Which orbitals give the best lower bound from a few operators: 4 electrons in 4 orbitals of germylene

Germylene (GeH₂, SMILES [GeH2]). Bond lengths in Å: Ge–H3 1.61. We keep 4 electrons in 4 atom-centred combinations of RHF/def2-SVP orbitals, and freeze the other 30. They are 1 = sp(Ge→H3), 2 = s(H3), 3 = sp(Ge), 4 = p(Ge).

Let a_p and b_p remove an up and a down electron from orbital p, and E_pq = a_p†a_q + b_p†b_q. Then H = Σ h_pq E_pq + ½ Σ (pq|rs) (E_pq E_rs − δ_qr E_ps) is defined by these rounded integrals, with h_pq = h_qp and (pq|rs) = (qp|rs) = (rs|pq). Any others are set to zero. That can drop small repulsion integrals, apart from their mean field, which we add to h. With that and the rounding, this H is only a model of the active space. Energies are in millihartree.
h11 = −1278, h22 = −1361, h33 = −1419, h44 = −1193, h12 = −267, h13 = −158, h23 = −38
(11|11) = 424, (11|22) = 358, (11|33) = 350, (11|44) = 343, (22|22) = 754, (22|33) = 240, (22|44) = 262, (33|33) = 435, (33|44) = 352, (44|44) = 362
(12|12) = 13, (13|13) = 48, (14|14) = 32, (23|23) = 6, (24|24) = 2, (34|34) = 66
(11|12) = 17, (11|13) = 45, (22|12) = 21, (22|13) = 50, (22|23) = −33, (33|12) = −12, (33|13) = −7, (33|23) = 12, (44|13) = 20, (44|23) = 2
(12|13) = 12, (12|23) = −2, (13|23) = −11, (14|34) = 21

E₀ is the lowest energy of this finite-basis H for 4 electrons with total spin 0. ⟨H⟩ is linear in the moments γ_pq = ⟨E_pq⟩ and Γ(pq|rs) = ⟨E_pq E_rs⟩ − δ_qr γ_ps, the spin-free one- and two-electron reduced density matrices (RDMs). As H is real, we can take the state to be real, with γ_pq = γ_qp and Γ(pq|rs) = Γ(rs|pq) = Γ(qp|sr). Minimizing ⟨H⟩ over all values of the moments that meet a chosen set of necessary conditions is a semidefinite program, and gives a lower bound (the variational 2-RDM method, or bootstrap).

Our operators are the excitations E_pq, the triplet excitations M_pq = √6 b_p†a_q, the singlet pairs S_pq = b_q a_p + b_p a_q, the triplet pairs T_pq = √6 a_q a_p, the hole pairs S† and T†, and c_p = √2 a_p and c†. The square roots only clear fractions. Averaging a state over all directions of its spin leaves γ and Γ unchanged, so we always do so, for trial states too. Then γ and Γ determine the averages of our operators' products. Normal ordering gives
⟨E_pq†E_rs⟩ = δ_pr γ_qs + Γ(qp|rs)
⟨M_pq†M_rs⟩ = 3δ_pr γ_qs − Γ(qp|rs) − 2Γ(qs|rp)
⟨T_pq†T_rs⟩ = Γ(pr|qs) − Γ(ps|qr)
For holes, add 2δ_pq w_rs + 2δ_rs w_pq − δ_ps w_rq − δ_rq w_ps to each Γ(pq|rs), where w = δ − γ.

The N-representability conditions that we impose are:
- Sum rules, two for the number of electrons and one for the total spin: Σ γ_pp = 4, Σ_r Γ(pq|rr) = 3γ_pq and Σ_r Γ(pr|rq) = 0.
- Box bounds: 0 ≤ γ_pp ≤ 2, 0 ≤ Γ(pp|qq) ≤ 4, and any other γ is within ±1 and Γ within ±2.
- ⟨A†A⟩ ≥ 0 for each single operator A above.
- The square O†O has ⟨O†O⟩ ≥ 0 for every real combination O of the operators in a chosen basis, so that their moment matrix ⟨A†B⟩ is positive semidefinite. It has a block for each type of operator, and the constant 1 counts as type E. Complete blocks give the P (S, T), Q (S†, T†) and G (E, M) conditions.

This H is small enough to diagonalize, so we do that first. To make a trial state, we take the main kets of the exact lowest state, and optimize and round their amplitudes. This trial state, which we don't normalize, gives an upper bound. In its kets, pq creates the singlet pair a_p†b_q† + a_q†b_p†, and pp creates a_p†b_p†.
ψ = 50|12 33⟩ + 47|22 33⟩ + 34|11 33⟩ − 7|12 44⟩ − 6|22 44⟩ − 5|11 44⟩ − 3|11 22⟩ − 3|11 23⟩
Its energy is U ≈ −3980.736, and its correlation energy, counted from the determinant of its most occupied natural orbitals, is 24. The orbitals hold 0.88, 1.13, 1.96 and 0.04 electrons, each rounded separately. By the gap we mean U minus the lower bound, and by a gain or loss a rise or fall of the lower bound. We also solve with complete blocks beforehand, and use that bound and E₀ to judge our progress and decide when to stop.

We start with an empty basis. The bound is then −5529.

A complete block is the same condition in any orbitals, but a few operators are not, and nor are the box bounds. We add up to 20 operators in these orbitals, and then start again in localized orbitals and delocalized orbitals that span the same space. To set that budget, we made a first run in each set of orbitals, not shown here. Each could go past 8 operators while its gap was still large, but had to stop once it had 20 or more. They added 20, 21 and 21 respectively, and all three were cut off with their gaps still large. We took the smallest number, but at least 8. At each step we look for single operators or small groups that would rule out the current minimizer, and shortlist them, mainly by cheap estimates that use ψ. We try each candidate by solving again, and keep the one that raises the bound most per operator. Those that we show or work through are picked afterwards: the winner, and a sample that favours large gains and violations. Choices are made before rounding, and ties or very near ties are broken arbitrarily. Gains, losses and computed bounds follow from the rounded gaps, so a very small gain or loss shows as zero. Moments, matrix entries, weights and other diagnostics are each rounded from unrounded values, so they can disagree in the last digits, or show as zero when small. Numbers are computed in floating point unless they are called proved. Proved bounds are rounded outwards, and the windows between them come from the printed numbers, as do percentages. By the minimizer we mean the optimal moments, taken near their analytic centre if they aren't unique.

The dual solution is a certificate: it writes ⟨H⟩ as the bound plus nonnegative terms, such as weighted squares. A term's slack is its value in ψ, so the slacks add up to the gap and show where the bound, or ψ, falls short. In a tight certificate, an operator's square can therefore have a large weight only if the operator nearly annihilates ψ. A certificate's split into squares isn't unique, so squares that we quote in different places can come from different splits.

Step 1. The gap is 1548. We try 22 candidates, and show 9.
Terms with most slack, taking at most one from each block: 104(2 − Γ(13|33)) has 204; 78(2 − Γ(22|23)) has 155.
(a) The minimizer has Γ(13|33) = 2 (0.04 in ψ; coefficient −14 in ⟨H⟩, counting every term with this moment), γ33 = 2, Γ(11|33) = 0, Γ(13|31) = 0 and Γ(33|33) = 2. For O = M33 + 0.6 M13,
⟨O†O⟩ = [3γ33 − 3Γ(33|33)] + 0.36[3γ33 − 2Γ(11|33) − Γ(13|31)] − 3.6Γ(13|33) = 0.00 + 2.16 − 7.20 = −5.04, against 1.1 in ψ.
Adding M13 and M33 would constrain Γ(13|33), whose box-bound term has slack 204. They gain 176.
(b) The minimizer has Γ(13|32) = 2 (−0.95 in ψ; coefficient −22 in ⟨H⟩), Γ(13|22) = −2 (0.04 in ψ; coefficient 100 in ⟨H⟩), Γ(22|23) = 2 (0.00 in ψ; coefficient −66 in ⟨H⟩), γ11 = 0, γ12 = 1, γ22 = 1, Γ(22|22) = 0 and Γ(23|32) = −1. For O = E31 − E32 + 0.7 E22,
⟨O†O⟩ = [γ11 + Γ(13|31)] + [γ22 + Γ(23|32)] + 0.49[γ22 + Γ(22|22)] − 2[γ12 + Γ(13|32)] + 1.4Γ(13|22) − 1.4Γ(22|23) = 0.00 + 0.00 + 0.49 − 6.00 − 2.80 − 2.80 = −11.11, against 0.9 in ψ.
Adding E22, E31 and E32 would constrain Γ(22|23), Γ(13|32), γ12 and Γ(13|22), whose box-bound terms have slack 155 + 65 + 15 + 12 = 247. They gain 225.
(c) The minimizer has Γ(13|32) = 2 (−0.95 in ψ; coefficient −22 in ⟨H⟩) and γ13 = 1 (0.04 in ψ; coefficient −316 in ⟨H⟩). For A = T23†, B = T13† and C = T12†,
⟨A†A⟩ = 6 − 3γ22 − 3γ33 + Γ(22|33) − Γ(23|32) = 0
⟨A†B⟩ = −3γ12 + Γ(12|33) − Γ(13|32) = −3, ⟨B†B⟩ = 6 − 3γ11 − 3γ33 + Γ(11|33) − Γ(13|31) = 0
⟨A†C⟩ = 3γ13 + Γ(12|23) − Γ(13|22) = 4, ⟨B†C⟩ = −3γ23 + Γ(11|23) − Γ(12|31) = 1, ⟨C†C⟩ = 6 − 3γ11 − 3γ22 + Γ(11|22) − Γ(12|21) = 3
So O = A + 0.8B − 0.6C has ⟨O†O⟩ = −9.5, against less than 0.01 in ψ.
Adding T12†, T13† and T23† would constrain γ23, Γ(13|32), Γ(12|31), γ13 and 4 more, whose box-bound terms have slack 65 + 65 + 33 + 33 + 42 = 238. They gain 233.
Gains from other candidates: E22 and E32 → 147; E31 and E33 → 134; M21, M23 and M32 → 36; M22 and M32 → 172; M32 and M33 → 60; T14 and T34 → 163.
We keep M13 and M33. The new certificate has M13 in the square of M33 + 0.35 M13, with weight 53.

In tables, O combines the new operators, and perhaps some already in the basis, so that its square has a negative average at the minimizer.

Step 2. The gap is 1372. We try 22 candidates, and show 6.
The off-diagonal moments that lower the minimizer's energy most, relative to ψ, are γ13 = 1 (0.04 in ψ; coefficient −316 in ⟨H⟩), Γ(13|22) = −1.56 (0.04 in ψ; coefficient 100 in ⟨H⟩), Γ(22|23) = 2 (0.00 in ψ; coefficient −66 in ⟨H⟩) and Γ(34|34) = −2 (−0.27 in ψ; coefficient 66 in ⟨H⟩).
add | O | ⟨O†O⟩ | in ψ | gain
E14, E34 | E34 + 0.9 E14 | −2.8 | 0.05 | 67
M21 | M21 + M33 | −11 | 0.8 | 91
M21, M23 | M21 + M33 − 0.9 M23 | −32 | 2.6 | 142
M32 | M32 − M33 | −17 | 0.1 | 102
S23†, S33† | S23† + S33† | −12 | 0.1 | 59
T14, T34 | T14 − 0.8 T34 | −4.3 | 0.05 | 131
We keep M32, which moves an electron from s(H3) to sp(Ge) and flips its spin. Since M32 puts an electron into the nearly full sp(Ge), it nearly annihilates ψ, and its square averages to only 0.066 there. The new certificate has M32 in the square of M32 + 0.06 M13 − 0.06 M33, with weight 57, and its cross terms with M32 supply 20 of the coefficient 24 of Γ(23|33) in ⟨H⟩.

Step 3. The gap is 1270. We try 22 candidates, and show 8.
(a) The minimizer has Γ(23|23) = −2 (−0.02 in ψ; coefficient 6 in ⟨H⟩), γ22 = 1, γ33 = 1.80, Γ(22|33) = 1.98 and Γ(23|32) = −1. For O = M32 − 0.8 M23,
⟨O†O⟩ = [3γ22 − 2Γ(22|33) − Γ(23|32)] + 0.64[3γ33 − 2Γ(22|33) − Γ(23|32)] + 4.8Γ(23|23) = 0.04 + 1.56 − 9.60 = −8.00, against 1.6 in ψ.
Adding M23 would constrain Γ(13|32), Γ(23|23) and Γ(12|33), whose box-bound terms have slack 65 + 12 + 6 = 83. It gains 125.
(b) The minimizer has Γ(13|13) = −2 (−0.03 in ψ; coefficient 48 in ⟨H⟩), γ11 = 0.20, Γ(11|33) = 0.20 and Γ(13|31) = 0.18. For O = M31 − 0.7 M13,
⟨O†O⟩ = [3γ11 − 2Γ(11|33) − Γ(13|31)] + 0.49[3γ33 − 2Γ(11|33) − Γ(13|31)] + 4.2Γ(13|13) = 0.02 + 2.36 − 8.40 = −6.02, against 1.5 in ψ.
Adding M31 would constrain Γ(13|13), Γ(13|32), γ13, γ12 and Γ(12|33), whose box-bound terms have slack 94 + 65 + 15 + 15 + 6 = 195. It gains 160.
Gains from other candidates: E31 and E32 → 61; M12, M21 and M23 → 267; M21 → 99; M22 → 133; S22 and S23 → 130; S11† and S33† → 90.
We keep M31, which moves an electron from sp(Ge→H3) to sp(Ge) and flips its spin. Since M31 puts an electron into the nearly full sp(Ge), it nearly annihilates ψ, and its square averages to only 0.065 there. The new certificate has M31 in the square of M31 + 0.41 M32 − 0.3 M13 − 0.21 M33, with weight 27, and its cross terms with M31 supply all of the coefficient 48 of Γ(13|13) in ⟨H⟩.

Steps 4 to 14, showing only what we keep:
step | gap | add | O | ⟨O†O⟩ | in ψ | gain
4 | 1110 | M21, M22, M23 | M21 − 0.8 M22 − 0.6 M23 | −20 | 0.8 | 427
5 | 683 | M11 | M11 − M21 | −11 | 5.1 | 129
6 | 554 | M12 | M21 − 0.8 M12 | −7.0 | 3.7 | 185
7 | 369 | S13†, S33†, S44† | S44† + 0.7 S13† + 0.7 S33† | −11 | 3.2 | 196
8 | 172.6 | S11† | S44† + 0.9 S11† | −4.9 | 4.8 | 61.4
9 | 111.2 | S22† | S22† + 0.9 S44† | −6.3 | 3.7 | 29.7
10 | 81.5 | S12, S22 | S22 − 0.7 S12 | −0.75 | 0.074 | 28.7
11 | 52.8 | S12† | S22† + 0.7 S12† | −1.1 | <0.01 | 22.8
12 | 30.0 | S44 | S44 − 0.8 S12 | −2.6 | 0.86 | 20.3
13 | 9.65 | S11 | S44 + 0.6 S11 | −0.34 | 0.29 | 2.13
14 | 7.52 | S33 | S44 + 0.1 S33 | −0.044 | 0.0057 | 1.65

With 20 operators added, the bound is −3986.61 and the gap is 5.87.

The sum-of-squares certificate for the conditions that we chose, rounded to rational numbers and verified in exact arithmetic, proves E₀ ≥ −3986.61. These are some of its main squares:
weight | operator | slack
86 | S22† + 0.75 S12† − 0.29 S13† + 0.11 S11† + … | 0.3
54 | S22 − 0.97 S12 + 0.12 S11 + 0.06 S33 + … | 0.5
43 | M21 − 0.57 M23 − 0.47 M13 − 0.34 M32 + … | 1.1
The operator S22† + 0.9 S12† puts an electron into the bonding combination of s(H3) and sp(Ge→H3), φ2 + 0.9φ1 (where φ_p is orbital p), which already holds 1.97 electrons. So its square averages to only 0.057 in ψ, against 0.55 for S22† alone.
The operator S22 − 1.1 S12 takes an electron from the antibonding combination of s(H3) and sp(Ge→H3), φ2 − 1.1φ1, which holds only 0.03 electrons. So its square averages to only 0.041 in ψ, against 1.1 for S22 alone.
The operator M23 + 0.9 M13 puts an electron into the bonding combination of s(H3) and sp(Ge→H3), φ2 + 0.9φ1, which already holds 1.97 electrons. So its square averages to only 0.13 in ψ, against 2.6 for M23 alone.

With the trial state, we have proved −3986.61 ≤ E₀ ≤ −3980.73, a window of 5.88, or 25% of ψ's correlation energy. Our earlier diagonalization gave E₀ ≈ −3981.06, so the lower bound is off by 5.55 and the upper by 0.33.

Now take localized orbitals. In terms of the first set of orbitals χ, they are:
1 = σ(Ge–H3) ≈ 0.66χ1 + 0.75χ2
2 = sp(Ge) ≈ χ3
3 = p(Ge) ≈ χ4
4 = σ*(Ge–H3) ≈ 0.75χ1 − 0.66χ2
The integrals are rounded afresh, so E₀ may change a little:
h11 = −1590, h22 = −1419, h33 = −1192, h44 = −1049, h12 = −133, h14 = 8, h24 = −94
(11|11) = 546, (11|22) = 276, (11|33) = 297, (11|44) = 458, (22|22) = 435, (22|33) = 352, (22|44) = 314, (33|33) = 362, (33|44) = 308, (44|44) = 431
(12|12) = 13, (13|13) = 16, (14|14) = 114, (23|23) = 66, (24|24) = 41, (34|34) = 19
(11|12) = 24, (11|14) = −94, (11|24) = 59, (22|12) = 5, (22|14) = 53, (22|24) = −13, (33|12) = 14, (33|14) = 40, (33|24) = 13, (44|12) = 13, (44|14) = −65, (44|24) = 35
(12|14) = 11, (12|24) = 20, (13|23) = 14, (13|34) = 15, (14|24) = −11, (23|34) = 15

As before, we first diagonalize H, solve with complete blocks, and make a trial state:
ψ = 100|11 22⟩ − 14|11 33⟩ − 11|22 44⟩ − 3|11 44⟩ − 2|12 44⟩ − 2|22 33⟩ + 2|33 44⟩
Its energy is U ≈ −3982.634, and its correlation energy, counted from its first ket, is 24. The orbitals hold 1.97, 1.96, 0.04 and 0.03 electrons.

With the same starting basis, the bound is −6787.

Step 1. The gap is 2804. We try 22 candidates, and show 9.
Off the diagonal, the energy is lowered most by Γ(11|14) = 2 (0.00 in ψ; coefficient −188 in ⟨H⟩), γ12 = 1 (0.01 in ψ; coefficient −266 in ⟨H⟩) and Γ(14|44) = 2 (0.00 in ψ; coefficient −130 in ⟨H⟩).
add | O | ⟨O†O⟩ | in ψ | gain
E11, E14, E22, E24 | E24 − 0.9 E14 − 0.8 E22 + 0.7 E11 | −17 | 0.1 | 1123
M11, M12 | M11 − M12 | −18 | <0.1 | 114
M11, M12, M14 | M12 − 0.9 M11 − 0.9 M14 | −40 | 0.1 | 785
M11, M12, M14, M22 | M12 − 0.9 M14 − 0.8 M11 + 0.6 M22 | −51 | 0.1 | 903
M11, M12, M41 | M11 − M12 + 0.6 M41 | −30 | 2.2 | 503
M14, M22 | M14 − M22 | −12 | 0.1 | 494
M14, M33 | M14 − M33 | −12 | 0.1 | 464
M21, M24 | M21 − M24 | −12 | 0.1 | 494
S12†, S24† | S12† + S24† | −8.0 | 0.04 | 494
We keep E11, E14, E22 and E24. To see why E22 and E11 go together, note that E22|11 22⟩ = E11|11 22⟩. So this ket of ψ is annihilated by E22 − E11. Its square averages to 0.13 in ψ, against 3.9 for E22 alone. The new certificate has E11 in the square of E14 + 0.9 E22 − 0.88 E11 − 0.53 E24, with weight 90, and its cross terms with E11 supply −160 of the coefficient −188 of Γ(11|14) in ⟨H⟩.

Step 2. The gap is 1681. We try 22 candidates, and show 6.
Off the diagonal, the energy is lowered most by γ12 = 1 (0.01 in ψ; coefficient −266 in ⟨H⟩), Γ(14|44) = 2 (0.00 in ψ; coefficient −130 in ⟨H⟩) and Γ(14|14) = −2 (−0.22 in ψ; coefficient 114 in ⟨H⟩).
add | O | ⟨O†O⟩ | in ψ | gain
E21 | E21 + E24 | −4.0 | 0.04 | 185
E33 | E14 + E33 | −4.0 | 0.10 | 291
E33, E41 | E14 + E33 + 0.7 E41 | −8.6 | 0.76 | 529
E33, E41, E42 | E14 + E33 + 0.7 E41 − 0.7 E42 | −14 | 1.7 | 622
M14, M44 | M14 + M44 | −12 | 0.1 | 203
M23, M34, M43 | M34 − 0.9 M23 − 0.9 M43 | −28 | 0.3 | 111
We keep E33, which counts the electrons in p(Ge). The sum E22 + E33 counts the electrons in sp(Ge) and p(Ge) together, and that number fluctuates much less than its parts: its variance is 0.0058 in ψ, against 0.077 for E33 alone. The new certificate has E33 in the square of E14 + 0.4 E22 − 0.39 E11 + 0.27 E33 + …, with weight 252.

Step 3. The gap is 1390. We try 22 candidates, and show 9.
Terms with most slack: 114(2 + Γ(14|14)) has 203; 101(2 − Γ(14|44)) has 203; 182(1 − γ12) has 181.
(a) The minimizer has Γ(14|14) = −2 (−0.22 in ψ; coefficient 114 in ⟨H⟩), γ11 = 2.00, γ44 = 0.00 and Γ(14|41) = 0.00. For O = E14 + 0.6 E41,
⟨O†O⟩ = [γ44 + Γ(14|41)] + 0.36[γ11 + Γ(14|41)] + 1.2Γ(14|14) = 0.00 + 0.72 − 2.40 = −1.68, against 0.47 in ψ.
Adding E41 would constrain Γ(14|14) and Γ(14|24), whose box-bound terms have slack 203 + 43 = 246. It gains 238.
(b) The minimizer has Γ(12|14) = −2 (0.00 in ψ; coefficient 22 in ⟨H⟩) and Γ(12|21) = −2.00. For O = E14 + E21,
⟨O†O⟩ = [γ44 + Γ(14|41)] + [γ11 + Γ(12|21)] + 2Γ(12|14) = 0.00 + 0.00 − 4.00 = −4.00, against 0.07 in ψ.
Adding E21 would constrain γ12, Γ(12|22), Γ(12|14) and Γ(12|24), whose box-bound terms have slack 181 + 76 + 44 + 20 = 321. It gains 189.
Gains from other candidates: the constant → 218; E41, E42 and E44 → 549; E44 → 218; M12, M14 and M21 → 99; M14 and M44 → 204; S14 and S44 → 204; c1† and c2† → 186.
We keep E41, which moves an electron from σ(Ge–H3) to σ*(Ge–H3). The new certificate has E41 in the square of E14 + 0.29 E41 + 0.2 E33 − 0.19 E24 + …, with weight 198, and its cross terms with E41 supply all of the coefficient 114 of Γ(14|14) in ⟨H⟩.

Steps 4 to 14, showing only what we keep:
step | gap | add | O | ⟨O†O⟩ | in ψ | gain
4 | 1152 | 1 | E24 − 0.4 E22 + 0.9 | −0.88 | 0.030 | 230
5 | 922 | E12 | E12 + E24 | −4.0 | 0.03 | 311
6 | 611 | E21 | E24 + 0.9 E21 | −3.4 | 0.04 | 144
7 | 467 | E42 | E24 + 0.6 E42 | −1.7 | 0.63 | 77
8 | 390 | S22†, S33† | S22† + 0.6 S33† | −3.3 | 0.83 | 104
9 | 285.5 | S14† | S14† + 0.7 S33† | −3.6 | 1.9 | 59.5
10 | 226.0 | S24† | S24† + 0.6 S33† | −3.4 | 1.4 | 55.8
11 | 170.2 | S12† | S12† + 0.6 S33† | −3.5 | 1.4 | 53.1
12 | 117.1 | S11† | S11† + 0.6 S33† | −3.5 | 1.4 | 39.9
13 | 77.2 | S44† | S22† + S33† + 0.9 S44† | −3.0 | 5.9 | 38.1
14 | 39.1 | S13†, S23† | S13† + S23† | −1.0 | 0.02 | 9.5

With 19 operators added, the bound is −4012.18 and the gap is 29.55. We stop here, after trying one more step and undoing it, because its best candidate, S34†, would gain only 0.02.

The sum-of-squares certificate for the conditions that we chose, rounded to rational numbers and verified in exact arithmetic, proves E₀ ≥ −4012.19. These are some of its main squares:
weight | operator | slack
249 | E14 + 0.52 E22 + 0.46 E33 − 0.98 + … | 1.9
96 | S11† + 0.38 S24† + 0.14 S44† − 0.09 S22† + … | 1.5
53 | S22† + 0.28 S33† + 0.22 S44† + 0.13 S14† + … | 11.5

With the trial state, we have proved −4012.19 ≤ E₀ ≤ −3982.63, a window of 29.56, or 1.2 times ψ's correlation energy. Our earlier diagonalization gave E₀ ≈ −3982.87, so the lower bound is off by 29.32 and the upper by 0.24.

Now take delocalized orbitals. In terms of the first set of orbitals χ, they are:
1 = σ(Ge–H3) + sp(Ge) ≈ 0.53χ1 + 0.60χ2 + 0.60χ3
2 = σ(Ge–H3) − sp(Ge) ≈ 0.40χ1 + 0.45χ2 − 0.80χ3
3 = p(Ge) ≈ χ4
4 = σ*(Ge–H3) ≈ 0.75χ1 − 0.66χ2
The integrals are rounded afresh, so E₀ may change a little:
h11 = −1655, h22 = −1353, h33 = −1192, h44 = −1049, h12 = −46, h14 = −50, h24 = 80
(11|11) = 452, (11|22) = 358, (11|33) = 331, (11|44) = 419, (22|22) = 366, (22|33) = 318, (22|44) = 353, (33|33) = 362, (33|44) = 308, (44|44) = 431
(12|12) = 95, (13|13) = 47, (14|14) = 77, (23|23) = 35, (24|24) = 78, (34|34) = 19
(11|12) = 56, (11|14) = 7, (11|24) = −60, (22|12) = −10, (22|14) = −12, (22|24) = −2, (33|12) = −30, (33|14) = 40, (33|24) = 13, (44|12) = 66, (44|14) = −31, (44|24) = −67
(12|14) = −41, (12|24) = −68, (13|23) = −28, (13|34) = 21, (14|24) = 38, (23|34) = −3

As before, we first diagonalize H, solve with complete blocks, and make a trial state:
ψ = 50|11 22⟩ − 5|11 33⟩ − 4|11 44⟩ − 3|12 33⟩ − 3|22 33⟩ − 3|22 44⟩ + 2|12 44⟩ + |33 44⟩
Its energy is U ≈ −3979.702, and its correlation energy, counted from its first ket, is 24. The orbitals hold 1.98, 1.96, 0.04 and 0.03 electrons, each rounded separately.

With the same starting basis, the bound is −7786.

Step 1. The gap is 3806. We try 22 candidates, and show 6.
Terms with most slack: 136(2 − Γ(12|42)) has 272; 101(2 + Γ(12|44)) has 200.
Off the diagonal, the energy is lowered most by Γ(12|24) = 2 (0.00 in ψ; coefficient −136 in ⟨H⟩), Γ(12|42) = 2 (0.00 in ψ; coefficient −136 in ⟨H⟩) and Γ(24|44) = 2 (0.00 in ψ; coefficient −134 in ⟨H⟩).
add | O | ⟨O†O⟩ | in ψ | gain
E12, E14, E24, E44 | E12 − E14 − E24 + E44 | −24 | 0.1 | 1130
M11, M12, M14 | M11 − M12 − M14 | −36 | 0.1 | 810
M13, M23, M43 | M13 + M23 − M43 | −36 | 0.1 | 650
S12, S14, S24, S44 | S14 + S24 − S44 − 0.9 S12 | −44 | 1.4 | 1411
S14, S24, S44 | S14 + S24 − S44 | −24 | 0.1 | 719
S12†, S14†, S24† | S12† − S14† − S24† | −24 | <0.1 | 1030
We keep S12, S14, S24 and S44.

Step 2. The gap is 2395. We try 22 candidates, and show 6.
Terms with most slack: 136(2 − Γ(12|42)) has 272; 132(2 + Γ(11|12)) has 265; 95(2 + Γ(12|12)) has 192.
Off the diagonal, the energy is lowered most by Γ(12|42) = 2 (0.00 in ψ; coefficient −136 in ⟨H⟩), Γ(12|24) = 1.71 (0.00 in ψ; coefficient −136 in ⟨H⟩) and Γ(11|12) = −2 (0.01 in ψ; coefficient 112 in ⟨H⟩).
add | O | ⟨O†O⟩ | in ψ | gain
M11, M12 | M11 − M12 | −18 | 0.1 | 225
M11, M12, M24 | M12 − 0.8 M11 + 0.6 M24 | −22 | 0.1 | 496
S11 | S11 − S24 + S44 | −12 | 3.5 | 442
S22 | S14 − S22 − S44 | −12 | 3.3 | 456
S11†, S14†, S22† | S22† + 0.9 S11† − 0.9 S14† | −19 | 0.2 | 580
S11†, S22†, S44† | S11† + S22† + 0.7 S44† | −17 | 1.3 | 475
We keep S22, which takes a singlet pair from σ(Ge–H3) − sp(Ge).

Step 3. The gap is 1939. We try 22 candidates, and show 10.
add | O | ⟨O†O⟩ | in ψ | gain
E13, E31, E34 | E34 + 0.9 E13 + 0.8 E31 | −10 | 1.1 | 395
M11, M12 | M11 − M12 | −17 | 0.1 | 304
M11, M21 | M11 − M21 | −12 | 0.2 | 271
M12, M33 | M12 + M33 | −12 | <0.1 | 92
M13, M23, M43 | M13 + M23 − M43 | −35 | 0.1 | 460
M13, M43 | M13 − M43 | −12 | 0.2 | 112
S11 | S11 − S24 + S44 | −12 | 3.5 | 492
S33 | S24 − S33 | −8.0 | 0.09 | 316
S11†, S12†, S24† | S11† + 0.9 S12† − 0.7 S24† | −17 | 0.1 | 598
S13†, S23† | S13† − S23† | −6.1 | <0.01 | 186
We keep S11, which takes a singlet pair from σ(Ge–H3) + sp(Ge).

Steps 4 to 13, showing only what we keep:
step | gap | add | O | ⟨O†O⟩ | in ψ | gain
4 | 1447 | S33 | S24 − S33 | −8.0 | 0.09 | 405
5 | 1042 | E12, E21, E33, E42 | E12 − E33 + 0.8 E21 − 0.6 E42 | −15 | 0.8 | 592
6 | 450 | E41 | E41 − 0.9 E21 + 0.9 E33 | −4.3 | 2.0 | 129
7 | 321 | E11 | E12 + 0.8 E21 + 0.6 E11 | −1.4 | 1.5 | 69
8 | 252.2 | 1 | E21 + 0.6 E11 − 0.9 | −1.9 | 0.14 | 97.9
9 | 154.3 | E24 | E24 + 0.7 E33 | −0.58 | 0.056 | 21.8
10 | 132.5 | E14 | E14 + E24 | −1.1 | 0.05 | 72.5
11 | 60.0 | S13†, S23† | S13† − S23† | −2.3 | <0.01 | 27.1
12 | 32.9 | E22 | E12 + 0.6 E11 − 0.6 E22 | −0.26 | 0.080 | 14.5
13 | 18.42 | S34† | S13† − 0.6 S23† + 0.1 S34† | −0.011 | 0.022 | 0.34

With 20 operators added, the bound is −3997.78 and the gap is 18.08.

The sum-of-squares certificate for the conditions that we chose, rounded to rational numbers and verified in exact arithmetic, proves E₀ ≥ −3997.78. These are some of its main squares:
weight | operator | slack
202 | E24 − 0.38 E21 − 0.3 E12 − 0.35 + … | 1.9
78 | S44 + 0.11 S22 + 0.11 S11 − 0.1 S24 + … | 0.7
55 | S33 − 0.26 S12 + 0.2 S11 + 0.19 S14 + … | 7.2

With the trial state, we have proved −3997.78 ≤ E₀ ≤ −3979.70, a window of 18.08, or 75% of ψ's correlation energy. Our earlier diagonalization gave E₀ ≈ −3979.88, so the lower bound is off by 17.90 and the upper by 0.18.

Each set of orbitals has its own trial state, and complete blocks would leave them gaps of 1.619, 1.538 and 1.493. So to compare them, we give how far each gap is above that:
operators added, at most | atom-centred orbitals | localized orbitals | delocalized orbitals
0 | 1546 | 2802 | 3805
4 | 1108 | 1679 | 2394
8 | 552 | 609 | 1041
12 | 171.0 | 284.0 | 320
16 | 51.2 | 75.7 | 58.5
20 | 4.25 | 28.01 | 16.59
The search in localized orbitals stopped at 19 operators, so its column can't improve beyond that.